Barta's bound for the XXZ model on a trivalent cage of 4 quadrilaterals and 4 pentagons

For 12 spins 1/2, H = Σ (−SᵢˣSⱼˣ − SᵢʸSⱼʸ + SᵢᶻSⱼᶻ) over 18 bonds: the path 1–2–…–12, 1–4, 1–7, 2–8, 3–12, 5–11, 6–10, 9–12. Bound the lowest energy E with total Sᶻ = 0, and the step from E to the lowest energy with Sᶻ = 1.

Bounds are rounded outwards (lower ones down, upper ones up) unless marked “about”. Errors and the step's range come from the printed bounds.

Every exchange element is −1/2, though the graph has odd loops, so E ≥ min Hψ/ψ for any ψ > 0 on the 924 configurations with 6 spins down. If a counts antiparallel bonds, ψ = 1 has Hψ/ψ = 4.5 − a. As a is at most 16 and averages 18×2×6×6/(12×11) = 108/11, −11.5 ≤ E ≤ −5.318.

Take ψ = tᵃ with t = 1.27. Exchanging an antiparallel bond's spins adds −½t^(the change in a) to the diagonal energy. The worst configuration at each a:
a | configurations | down spins of the worst | Hψ/ψ
16 | 4 | {2,4,6,7,9,11} | −3.5 − ½(8t⁻² + 8t⁻⁴) ≥ −7.518
14 | 56 | {1,3,5,7,9,10} | −2.5 − ½(5 + 6t⁻² + 3t⁻⁴) ≥ −7.437
12 | 158 | {3,4,7,8,10,11} | −1.5 − ½(12) ≥ −7.500
10 | 408 | {3,4,5,6,8,9} | −0.5 − ½(2t⁴ + 8) ≥ −7.102
8 | 232 | {2…6,8} | 0.5 − ½(2t⁴ + 4t² + 2) ≥ −6.328
6 | 64 | {1…6} | 1.5 − ½(3t⁴ + 2t² + 1) ≥ −4.516
4 | 2 | {1,2,3,4,7,8} | 2.5 − ½(4t⁴) ≥ −2.703
So E ≥ −7.518.

For comparison, H is half the sum of the stars of 3 bonds around every site, with the minima −(3 + 2)/4, so E ≥ ½(−12×1.25) = −7.5.

The eigenvector certifies −6.82379 ≤ E ≤ −6.82378. Barta's and Rayleigh's bounds, each optimized, with parameters counted after symmetry and errors relative to that upper end:
  tᵃ (1 parameter): −7.501 (9.9%) and −6.723 (1.5%)
  a factor per bond (4 parameters): −7.368 (8.0%) and −6.725 (1.4%)
  + pairs at distance 2 (8 parameters): −7.131 (4.5%) and −6.791 (0.48%)
  + all pairs (10 parameters): −7.120 (4.3%) and −6.798 (0.38%)
Rayleigh's best t is about 1.392, and at its unrounded value Barta's bound is about −8.3.

With 5 spins down, such functions give [−6.746, −6.383]. So by them alone the step lies between −6.746 + 6.798 = 0.052 and −6.383 + 7.12 = 0.737. That sector's eigenvector certifies [−6.41878, −6.41877], and the two eigenvectors narrow the difference to [0.405, 0.40502].